Cutting a C₁₄H₁₂ hydrocarbon with two hexagons into fragments: lower bounds in the Hubbard model

The molecule is C₁₄H₁₂, with the SMILES C=CC1=C2C=CC(=C)C(=C)C2=CC=C1. Its 14 carbons, numbered in that order, have one π orbital each, and the 15 bonds are 1–2–…–8, 9–10, 11–12–13–14, 3–14, 4–11, 7–9 and 9–11. The Hamiltonian is H = −Σ tᵢⱼhᵢⱼ + U Σ nᵢ↑nᵢ↓, where hᵢⱼ = Σσ (c†ᵢσ cⱼσ + h.c.) hops along a bond. The hopping tᵢⱼ is 1.1 on 1–2, 5–6, 7–8 and 9–10, 0.9 on 2–3, 4–5, 6–7, 7–9 and 9–11, and 1 on the other bonds, with U = 4.

We bound E₀, the lowest energy of this finite lattice model with 14 π electrons, using interacting pieces of at most six atoms.

Bounds are rounded outwards (lower ones down, upper ones up, after a tiny safety margin that can shift even round values), unless marked “about”. Gaps and percentages come from the printed numbers.

From above, the best determinant found, which breaks spin symmetry with |n↑ − n↓| up to 0.85, gives −6.910 and a matrix-product state of bond dimension 200 gives E₀ ≤ −8.690, with a hopping energy of −14.7. For a lower bound, put xᵢ = nᵢ − 1 and qᵢ = xᵢ²/2. Since Σxᵢ = 0, the on-site terms equal 4Σqᵢ. If H is cut into pieces, E₀ is at least the sum of their lowest eigenvalues, each taken over all electron numbers N and spins S (Anderson's bound).

Start with the bonds. Each term is shared equally among those of the 15 pieces that contain it. Like pieces share a row.

piece | how many | N, S | energy ≥
−1.1h₁₂ + 4q₁ + 2q₂ | 1 | 2, 0 | −1.1628
−0.9h₂₃ + 2q₂ + (4/3)q₃ | 3 | 2, 0 | −1.1503
−h₃₄ + (4/3)(q₃ + q₄) | 2 | 2, 0 | −1.4416
−h₃,₁₄ + (4/3)q₃ + 2q₁₄ | 2 | 2, 0 | −1.3334
−1.1h₅₆ + 2(q₅ + q₆) | 1 | 2, 0 | −1.4167
−1.1h₇₈ + (4/3)q₇ + 4q₈ | 2 | 2, 0 | −1.2392
−0.9h₇₉ + (4/3)(q₇ + q₉) | 2 | 2, 0 | −1.2529
−h₁₂,₁₃ + 2(q₁₂ + q₁₃) | 2 | 2, 0 | −1.2361

So E₀ ≥ −1.1628 − 3×1.1503 − 2×1.4416 − 2×1.3334 − 1.4167 − 2×1.2392 − 2×1.2529 − 2×1.2361 = −19.0368. The pieces' ground states disagree: ⟨q₇⟩ is 0.120 in {7, 8} but 0.163 in {7, 9} (the trial state has 0.116). Moving a little of a term to the piece where it contributes the higher energy raises the sum.

The next table tunes the shares, then adds a free-electron piece that spans the whole graph (its minimum is −Σ|one-electron levels|), and then lets overlapping pieces trade terms Sᵢ·Sⱼ, xᵢxⱼ and longer hops that cancel in the sum. A piece that lies inside a larger one is dropped. A linking piece is a bond that those rings miss, with its neighbours if that makes at most six.

pieces | how many | atoms in each | equal | tuned | free piece | trades | gap/hopping energy | seconds
bonds | 15 | 2 | −19.04 | −18.93 | −14.51 | −14.51 | 40% | 2.8
stars (an atom and its neighbours) | 11 | 3–4 | −11.54 | −9.93 | −9.93 | −9.90 | 8.2% | 3.6
connected triples | 21 | 3 | −13.01 | −11.43 | −11.28 | −11.23 | 17% | 7.0
hexagons with linking pieces | 5 | 4–6 | −10.75 | −9.68 | −9.68 | −9.59 | 6.1% | 9.4
connected sets of four | 34 | 4 | −12.93 | −9.78 | −9.78 | −9.57 | 6.0% | 29
bonds with all their neighbours | 12 | 4–6 | −11.34 | −9.53 | −9.53 | −9.31 | 4.2% | 45

For the bonds with all their neighbours, the three steps remove 68%, 0% and 8% of the equal shares' gap. Without the free piece, the tuned bonds do worse than simply dropping U, which gives about −18.52.

Here is a whole certificate on the bonds with all their neighbours, with the shares from the column “tuned” rounded. One piece is left with no terms. A piece's slack is its mean in the trial state less its bound.

piece | copies | N, S | energy ≥ | slack
−1.1h₁₂ − 0.7h₂₃ − 0.2h₃₄ − 0.25h₃,₁₄ + 4(q₁ + q₂) + 1.65q₃ − 0.05q₄ + 0.25q₁₄ | 1 | 5, 1/2 | −1.501 | 0.064
−0.05(h₂₃ + h₄₅ + h₄,₁₁) − 0.15h₃₄ − 0.1h₃,₁₄ + 0.65q₃ + 0.6q₄ + 0.15q₁₄ | 1 | tie, 5 to 7 electrons | −0.221 | 0.039
−0.15h₂₃ − 0.25(h₃₄ + h₁₃,₁₄) − 0.5h₃,₁₄ + 1.75q₃ + 0.15q₄ + 0.25q₁₃ + 1.8q₁₄ | 1 | 5, 1/2 | −0.736 | 0.100
−0.3h₃₄ − 0.8h₄₅ − 0.35h₄,₁₁ − 0.7h₅₆ + 0.1q₃ + 2.5q₄ + 3.9q₅ + 0.95q₆ + 0.05q₁₁ | 1 | 5, 1/2 | −1.432 | 0.199
−0.1(h₃₄ + h₁₁,₁₂) − 0.05(h₄₅ + h₉,₁₁) − 0.2h₄,₁₁ + 0.65q₄ + 0.7q₁₁ + 0.15q₁₂ | 1 | tie, 5 to 7 electrons | −0.316 | 0.048
−0.15h₃,₁₄ − 0.3h₁₂,₁₃ − 0.45h₁₃,₁₄ − 0.15q₃ + 0.45q₁₂ + 1.65q₁₃ + 1.3q₁₄ | 1 | 4, 0 | −0.657 | 0.074
−0.2h₄,₁₁ − 0.45h₇₉ − 1.1h₉,₁₀ − 0.7h₉,₁₁ − 0.25h₁₁,₁₂ − 0.05q₇ + 4q₉ + 3.95q₁₀ + 1.8q₁₁ + 0.05q₁₂ | 1 | 6, 0 | −1.646 | 0.089
−0.2h₄,₁₁ − 0.15h₉,₁₁ − 0.5h₁₁,₁₂ − 0.25h₁₂,₁₃ + 0.15q₄ + 1.6q₁₁ + 1.8q₁₂ + 0.25q₁₃ | 1 | 5, 1/2 | −0.705 | 0.100
−0.4h₅₆ − 0.9h₆₇ − 1.1h₇₈ − 0.45h₇₉ + 0.1q₅ + 3.05q₆ + 4q₇ + 3.95q₈ − 0.05q₉ | 1 | 5, 1/2 | −1.759 | 0.077
0.05(q₇ + q₈ + q₉ + q₁₀) | 1 | 4, several spins | −0.001 | 0.021
−0.15h₁₁,₁₂ − 0.45h₁₂,₁₃ − 0.3h₁₃,₁₄ − 0.15q₁₁ + 1.55q₁₂ + 1.85q₁₃ + 0.5q₁₄ | 1 | 3, 1/2 or 5, 1/2 | −0.601 | 0.074

So E₀ ≥ −1.501 − 0.221 − 0.736 − 1.432 − 0.316 − 0.657 − 1.646 − 0.705 − 1.759 − 0.001 − 0.601 = −9.575. The slacks add up to 0.885, which is this certificate's gap, and 22% of that lies in the piece on {3, 4, 5, 6, 11}. The best entry in the table of all the cuts gives −9.31 ≤ E₀ ≤ −8.690.